Moment hierarchy for the mixed-spin (1/2, 1) Heisenberg model on a partly triangle-decorated Union Jack lattice, J = (1, 0.4, 0.2)

Spins 1/2 (A and B sites) and 1 (C sites) sit on the infinite Union Jack lattice with an extra site joined to both ends of each bond of one kind. Its 2D cell has four sites (A, B, C1, C2), and A(1,0) is A shifted by (1,0) cells. Each cell's ten bonds form three symmetry classes:
class 1, J₁ = 1: A–A(1,0), A–A(0,1) (original bonds, making a connected net)
class 2, J₂ = 0.4: A–C1, A–C1(0,1), A–C2, A–C2(−1,0) (making a connected net)
class 3, J₃ = 0.2: A–B, A–B(−1,0), A–B(0,−1), A–B(−1,−1) (original bonds, making a connected net)
H = Σ J Sᵢ·Sⱼ counts each bond once, with ħ = 1. Bound the ground-state energy per site, e.

Bounds and proved ranges are rounded outwards (lower ends down, upper ends up). Gaps and percentages come from the printed numbers.

Let c₁, c₂, c₃ be the means of ⟨S·S⟩ over each class. Then e = 0.5 c₁ + 0.4 c₂ + 0.2 c₃. Squares give a first bound. Their four-spin terms cancel by S×S = iS, and an unbonded pair is given its extreme S·S.
Let S be A's spin, and L₁ the sum over A(1,0), A(−1,0), A(0,1), A(0,−1), L₂ the sum over C1, C1(0,1), C2, C2(−1,0) and L₃ the sum over B, B(−1,0), B(0,−1), B(−1,−1). For U = −5.5 S − 0.5 L₁ − 0.35 L₂ − 0.16 L₃ + iS×(L₁ + 0.71 L₂ + 0.32 L₃) and V = 2.75 + S·(L₁ + 0.71 L₂ + 0.32 L₃),
  0 ≤ U†·U + V² = 30.25 + 20S·L₁ + 14.5639 S·L₂ + 6.8352 S·L₃ + L₁² + 1.415 L₁·L₂ + 0.64 L₁·L₃ + 0.500575 L₂² + 0.4528 L₂·L₃ + 0.1024 L₃².
On average S·L₁ = 4c₁, S·L₂ = 4c₂, S·L₃ = 4c₃, L₁² ≤ 6, L₁·L₂ ≤ 6 + 4c₂, L₁·L₃ ≤ 2 + 8c₃, L₂² ≤ 20, L₂·L₃ ≤ 8 and L₃² ≤ 6, so 80c₁ + 63.9156 c₂ + 32.4608 c₃ ≥ −60.2683.
Multiplying by 0.00625 gives e ≥ −0.37668 + R, with the remainder R = 0.00053 c₂ − 0.00288 c₃ (rounded away from zero). Since c₂ ≥ −1 and c₃ ≤ 1/4, R ≥ −0.00125. So e ≥ −0.3780.

Any state bounds e from above. These repeat a unit along the given cell vectors, perhaps with commuting or disjoint gates on top, so that interval arithmetic can evaluate them on the infinite lattice.
optimized unit | repeated by | e ≤
eight unentangled spins | (1,1) (1,−1) | −0.1875 + 10⁻⁶
eight spins with 20 commuting gates exp(−iθSᶻSᶻ), one a bond, in local axes | (1,1) (1,−1) | −0.2257
one 11-site and five 1-site clusters | (2,0) (0,2) | −0.2142
one 11-site and five 1-site clusters joined by one 4-site gate | (2,0) (0,2) | −0.2236

The matrix ⟨P†Q⟩ over any list of operators is positive semidefinite in every state. A ground state averaged over symmetries keeps its energy, so entries can be equated under translations and 8 point operations, and many vanish or coincide by spin symmetries and time reversal. Optimizing over the remaining entries, or moments, is a semidefinite program, whose dual certificate is verified in interval arithmetic. Lists are centred on A, B and C1, with 1 included, and reach is the sum of an operator's sites' distances from the centre, in bonds. For example, with A, A(1,0), C1 as sites 0 to 2, the matrix's real part, summed over components, includes
P \ Q | S₀ | S₁ | S₂ | iS₀×S₁ | iS₀×S₂
S₀ | 3/4 | c₁ | c₂ | −c₁ | −c₂
S₁ | c₁ | 3/4 | ⟨S₁·S₂⟩ | c₁ | 0
S₂ | c₂ | ⟨S₁·S₂⟩ | 2 | 0 | c₂
iS₀×S₁ | −c₁ | c₁ | 0 | 3/8 − (1/2)c₁ | (1/2)⟨S₁·S₂⟩
iS₀×S₂ | −c₂ | 0 | c₂ | (1/2)⟨S₁·S₂⟩ | 1 − (1/2)c₂

rung | operators added (how many at each centre) | moments | e ≥ | relative gap to −0.2257 | uncertified c₁, c₂, c₃ | seconds
1 | Sᵢ to reach 1 (13+5+3) | 14 | −0.5115 | 127% | −0.477, −0.523, −0.320 | <0.1
2 | Sᵢ to reach 3 (85+77+57) | 110 | −0.5115 | 127% | −0.477, −0.522, −0.320 | 0.1
3 | Sᵢ·Sⱼ on bonds to reach 3 (60+44+23) | 226 | −0.3604 | 60% | −0.264, −0.450, −0.243 | 0.3
4 | Sᵢ×Sⱼ on bonds to reach 2 (24+8+3) | 272 | −0.2862 | 27% | −0.182, −0.402, −0.171 | 0.3
5 | rank-2 SᵢSⱼ on bonds to reach 2 (24+8+3) | 272 | −0.2862 | 27% | −0.182, −0.402, −0.171 | 0.4
6 | products of spins two steps apart to reach 2 (246+90+54) | 1330 | −0.2606 | 15% | −0.181, −0.363, −0.125 | 3
7 | Sᵢ to reach 5 (221+213+177); Sᵢ·Sⱼ on bonds to reach 4 (88+72+43); Sᵢ×Sⱼ on bonds to reach 5 (148+132+91); rank-2 SᵢSⱼ on bonds to reach 4 (88+72+43) | 3986 | −0.2574 | 14% | −0.167, −0.371, −0.128 | 52
Rank 2 is the symmetric traceless part of the tensor product, and pairs two steps apart get all three products. Three-spin products live on connected triples, as Sᵢ(Sⱼ·Sₖ) and Sᵢ·(Sⱼ×Sₖ). The levels of a square pyramid require 4c₁ + 4c₃ ≥ −2, but rungs 1, 2 and 3 have −3.188, −3.188 and −2.028. Rung 4 has −1.412.

Starting from rung 6's −0.2606, each group of operators is either dropped or extended by one shell, and the extensions' gains were used to choose rung 7:
operators | e ≥ if dropped | next reach (how many) | moments | e ≥ if extended
Sᵢ | −0.2694 | 4 (145+137+109) | 1408 | −0.2585
Sᵢ·Sⱼ on bonds | −0.2607 | 4 (88+72+43) | 1604 | −0.2606
Sᵢ×Sⱼ on bonds | −0.2648 | 3 (60+44+23) | 1834 | −0.2592
rank-2 SᵢSⱼ on bonds | −0.2606 | 3 (60+44+23) | 1834 | −0.2606
products of spins two steps apart | −0.2862 | not run | – | –
three-spin products | absent | 2 (264+24+4) | 2303 | −0.2588
Dropping products of spins two steps apart costs most, 0.0256 or 73% of that rung's gap. Of the extensions that were run, that of Sᵢ gains most, 0.0021 or 6.0% of that rung's gap. Adding Sᵢ·Sⱼ on bonds gained 0.1511 at first, but only 0.0001 of that is lost by dropping them now.

Rung 7 raises the −0.3780 worked out above to −0.2574, with a separate certificate that isn't printed. So −0.2574 ≤ e ≤ −0.2257, which is 0.0382 to 0.0699 below the unentangled state's −0.1875. Minimizing and maximizing a mean under rung 6 and e ≤ −0.2257 bounds it too.
symmetry-averaged mean | rung 7, uncertified | best trial state | proved range
c₁ | −0.167 | −0.141 | −0.334 to 0.099
c₂ | −0.371 | −0.321 | −0.585 to −0.120
c₃ | −0.128 | −0.134 | −0.258 to 0.086
S·S on A–C1(1,0) (2 steps) | −0.125 | not run | −0.379 to 0.332
S·S on A–A(1,1) (2 steps) | 0.140 | not run | ≥ −0.188
S·S on A–C1(1,−1) (3 steps) | −0.233 | not run | −0.575 to 0.468
S·S on A–C1(2,0) (3 steps) | −0.195 | not run | not run
S·S on A–C1(2,−1) (4 steps) | −0.136 | not run | not run

At other values of J₃, rung 6 and a state with commuting gates, its repeating unit and angles chosen afresh for each row, give these bounds, beside the rung's uncertified means:
J₃ | e ≥ | e ≤ | relative gap | c₁ | c₂ | c₃ | S·S on A–C1(1,0)
−0.4 | −0.2889 | −0.2487 | 16% | −0.13 | −0.41 | 0.14 | −0.16
−0.2 | −0.2628 | −0.2237 | 17% | −0.19 | −0.37 | 0.12 | −0.09
0 | −0.2438 | −0.2037 | 20% | −0.24 | −0.31 | 0.00 | 0.15
0.4 | −0.2911 | −0.2583 | 13% | −0.11 | −0.41 | −0.18 | −0.20
0.6 | −0.3313 | −0.3042 | 8.9% | −0.03 | −0.45 | −0.22 | −0.25
1 | −0.4355 | −0.4158 | 4.7% | 0.11 | −0.50 | −0.29 | −0.33